Completing the square for LiHeH⁵⁺ as a bent triatomic

Nuclei 1–3, of charges 3, 2, 1, are fixed in the xy plane with R₁₂ = 0.5, R₂₃ = 0.5 and an angle of 150° at 2, which the x axis bisects. An electron in ℝ³, at distances r₁, r₂, r₃ from them, has H = −½Δ − 3/r₁ − 2/r₂ − 1/r₃ in atomic units. We bound its ground energy E from below by an inequality that holds point by point.

Bounds are rounded outwards (lower ones down, upper ones up). Gaps, and the percentages of them closed, come from the printed numbers.

For any real vector field F, ‖∇ψ + Fψ‖² ≥ 0 shows that E is at least the infimum of W = V + ½div F − ½|F|², V being H's potential. With unit vectors uᵢ pointing away from the nuclei, div uᵢ = 2/rᵢ. So F = 3u₁ + 2u₂ + u₃ cancels V exactly, but reaches |F| = 6 far away and proves only E ≥ −18.

The point group is Cs, and no two sites are equivalent. The distances are
site | to 1 | to 2 | to 3
1 | 0 | 0.5 | 0.966
2 | 0.5 | 0 | 0.5
3 | 0.966 | 0.5 | 0

Keep those cusps but let F = Σ fᵢuᵢ weaken with tᵢ = rᵢ/(rᵢ + 0.5). Then V + ½div F = Σ [(fᵢ − Zᵢ)/rᵢ + ½uᵢ·∇fᵢ], Zᵢ being the charges. Tuning the coefficients, and then searching among round ones nearby, gives
f₁ = 3 − 2.5t₁ − 4t₁² + 4t₁t₂ + 2t₁t₃,
f₂ = 2 − 3t₂ − 2t₂² + 5t₂t₁ + t₂t₃,
f₃ = 1 − 2.5t₃² − 0.5t₃t₁ + t₃t₂.
Far away every t is 1, so Σ fᵢ = 2.5 + 3 + (−1) = 4.5 and W = −10.125. At some nearer points, in floating point, with W from the two rounded columns before it:
point | all tᵢ | all fᵢ | V + ½div F | ½F² | W
centroid | 0.49 0.15 0.49 | 1.57 1.95 0.35 | −7.614 | 2.332 | −9.946
midway 1–2 | 0.33 0.33 0.59 | 2.56 1.53 0.22 | −8.278 | 0.342 | −8.620
midway 2–3 | 0.59 0.33 0.33 | 1.30 1.88 0.73 | −5.465 | 2.889 | −8.354
midway 1–3 | 0.49 0.21 0.49 | 1.69 1.90 0.38 | −7.318 | 2.680 | −9.998
0.5 beyond 1, seen from the centroid | 0.50 0.67 0.75 | 2.83 1.28 −0.08 | −1.731 | 8.086 | −9.817
At a nucleus W stays finite, but can depend on the direction of approach: −7.53 ± 0.56 at 1, −9.77 ± 0.50 at 2 and −6.29 ± 0.78 at 3. The lowest value that a search finds is −10.323, at the distances 0.35, 0.59, 0.91 from the nuclei. Points prove nothing between them, so interval arithmetic covers space, up to symmetry, with about 100000 boxes, and proves W ≥ −10.33 in all of them and beyond. Hence E ≥ −10.33.

W is concave in the coefficients, so tuning them is a convex problem. The proved floors below come from unrounded coefficients, tuned with a penalty on their size and a margin far away to spare boxes; the last column is the optimum without those, on sample points and uncertified. If ten million boxes give no proof, the penalty is raised, and the table counts only the last try. Gaps are measured from the top of −9.878 ≤ E ≤ −9.866, which 13 Sturmian shells give in 1.6 s.
terms in fᵢ | coefficients | E ≥ | gap/(−E) | boxes | time | optimum
tᵢ | 3 | −14.6 | 48% | 9000 | 1.2 s | −14.5
up to tᵢ² | 6 | −12.3 | 25% | 10000 | 0.5 s | −12.2
up to tᵢ⁴ | 12 | −12.1 | 23% | 30000 | 1.0 s | −11.9
up to tᵢ², tᵢtⱼ | 12 | −10.31 | 4.5% | 200000 | 1.0 s | −10.25
up to tᵢ³, tᵢtⱼ | 15 | −10.14 | 2.8% | 300000 | 1.7 s | −10.10
up to tᵢ⁴, tᵢtⱼ, tᵢ²tⱼ, tᵢtⱼ² | 30 | −9.917 | 0.52% | 9000000 | 23 s | −9.913

From the optimum −12.2, two more powers of tᵢ close 13% of the gap, and the products tᵢtⱼ instead close 84%. Leaving out one product lowers the optimum −10.25 to −10.88 for t₁t₂ (0.5 apart), but widens the fourth row's optimal gap by under a fifth for t₁t₃ (0.966 apart) or t₂t₃ (0.5 apart).